Quantum Max Cut on a graph with 7 vertices and 13 edges

On 7 qubits, hᵢⱼ = (1 − SWAPᵢⱼ)/2 projects on a singlet. Bound the top eigenvalue λ of Σ hᵢⱼ over the 13 edges 1–2, 1–6, 2–3, 2–5, 2–6, 2–7, 3–4, 3–7, 4–5, 4–6, 5–6, 5–7, 6–7.

Bounds are rounded outwards (lower ones down, upper ones up). Percentages come from the printed bounds, and the share of λ that the matching achieves is rounded down.

Any state's score bounds λ from below. A maximum cut, {1,2,4,7} | {3,5,6}, misses 1–2, 2–7, 5–6, and scores 10/2 as a product state. Singlets on the matching 2–7, 3–4, 5–6 leave 1/4 on the other edges, and score 3 + 10/4 = 5.5.

From above, a star of d edges has Σh ≤ (d+1)/2, so the positive parts of 2⟨h⟩ − 1 form a fractional matching. Its dual, yᵢ + yⱼ ≥ 1 with y = 1/2 on every vertex, gives λ ≤ (13 + 3.5)/2 = 8.25.

Squares of Hermitian operators are nonnegative, and expand by h² = h and {hᵢⱼ, hᵢₖ} = (hᵢⱼ + hᵢₖ − hⱼₖ)/2. Images are under (2 6)(3 4)(5 7).
  (6 − 2(h₁₂ + h₂₇) − 3(h₂₃ + h₂₅))² = 36 − 12(h₁₂ + h₂₇) − 16.5(h₂₃ + h₂₅) − 3(h₁₃ + h₁₅ + h₃₇ + h₅₇) − 2h₁₇ − 4.5h₃₅, weight 3, 2 images
  (8 − 3(h₁₂ + h₂₇) − 4(h₂₃ + h₂₅) − h₂₆)² = 64 − 21(h₁₂ + h₂₇) − 26(h₂₃ + h₂₅) − 8(h₂₆ + h₃₅) − 6(h₁₃ + h₁₅ + h₃₇ + h₅₇) − 1.5(h₁₆ + h₆₇) − 4.5h₁₇ − 2(h₃₆ + h₅₆), weight 1, 2 images
  (9 − 4h₂₃ − 5(h₃₄ + h₃₇))² = 81 − 36h₂₃ − 42.5(h₃₄ + h₃₇) − 10(h₂₄ + h₂₇) − 12.5h₄₇, weight 2, 2 images
  (2 − (h₂₅ + h₄₅ + h₅₆ + h₅₇))² = 4 − 1.5(h₂₅ + h₄₅ + h₅₆ + h₅₇) − 0.5(h₂₄ + h₂₆ + h₂₇ + h₄₆ + h₄₇ + h₆₇), weight 47, 2 images
  (3 − 2(h₁₂ + h₁₆ + h₂₆))² = 9 − 6(h₁₂ + h₁₆ + h₂₆), weight 19
The weighted sum is ≥ 0, with constant 2×3×36 + 2×64 + 2×2×81 + 2×47×4 + 19×9 = 1215. Dropping non-edges, each coefficient of −h should reach 171:
  1–2, 1–6: 3×12 + 21 + 1.5 + 19×6 = 172.5
  2–3, 4–6: 3×16.5 + 26 + 2×36 + 47×0.5 = 171
  2–5, 6–7: 3×16.5 + 26 + 1.5 + 47×1.5 + 47×0.5 = 171
  2–6: 2×8 + 2×47×0.5 + 19×6 = 177
  2–7, 5–6: 3×12 + 21 + 2 + 2×10 + 47×0.5 + 47×1.5 = 173
  3–4: 2×2×42.5 = 170, short by 1
  3–7, 4–5: 3×3 + 6 + 2×42.5 + 47×1.5 = 170.5, short by 0.5 each
  5–7: 2×3×3 + 2×6 + 2×47×1.5 = 171
Since h ≤ 1, λ ≤ (1215 + 2)/171 < 7.1170.

Diagonalization certifies 6.65676 ≤ λ ≤ 6.65677. Measured from the lower end, the stars are 24% off and these squares 6.9%. At level k of a hierarchy, a semidefinite program finds the best sum of squares of degree-k polynomials in Paulis or swaps:
  Pauli level 1 (12 moments): λ ≤ 8.9312, 34% off
  swap level 1 (69 moments): λ ≤ 6.7549, 1.5% off
  Pauli level 2 (69 moments): λ ≤ 6.6845, 0.42% off
  swap level 2 (125 moments, 0.7 s): λ ≤ 6.65677, <0.001% off

Uncertified ⟨h⟩ at swap level 1 (in brackets, the top eigenstate), for one edge of each symmetry class: 0.55 (0.45) on 1–2, 0.56 (0.64) on 2–3, 0.70 (0.72) on 2–5, 0.31 (0.44) on 2–6, 0.16 (0.09) on 2–7, 0.71 (0.67) on 3–4, 0.64 (0.61) on 3–7, 0.51 (0.53) on 5–7. The relaxation puts 7.699 on the 21 pairs within {1…7}, where a total spin ≥ 1/2 allows (7 − 1)(7 + 3)/8 = 7.5. That constraint alone gives 6.6786, closing 78% of the gap.

Total spin 7/2 scores 0. For each lower total spin S, the top eigenvalue, and its bound from swap level 1 with ⟨hS²⟩ = S(S+1)⟨h⟩ imposed:
  S = 5/2, irrep [6,1], dimension 7 − 1 = 6: x/2 ≈ 3.266, where x³ − 15x² + 72x − 109 = 0; bound 3.267
  S = 3/2, irrep [5,2], dimension 21 − 7 = 14: 5.482; bound 5.499
  S = 1/2, irrep [4,3], dimension 35 − 21 = 14: 6.657; bound 6.674
Only S = 1/2 has a bound reaching λ.

By the printed squares alone, the matching achieves 5.5/7.1170 ≥ 77.2% of λ.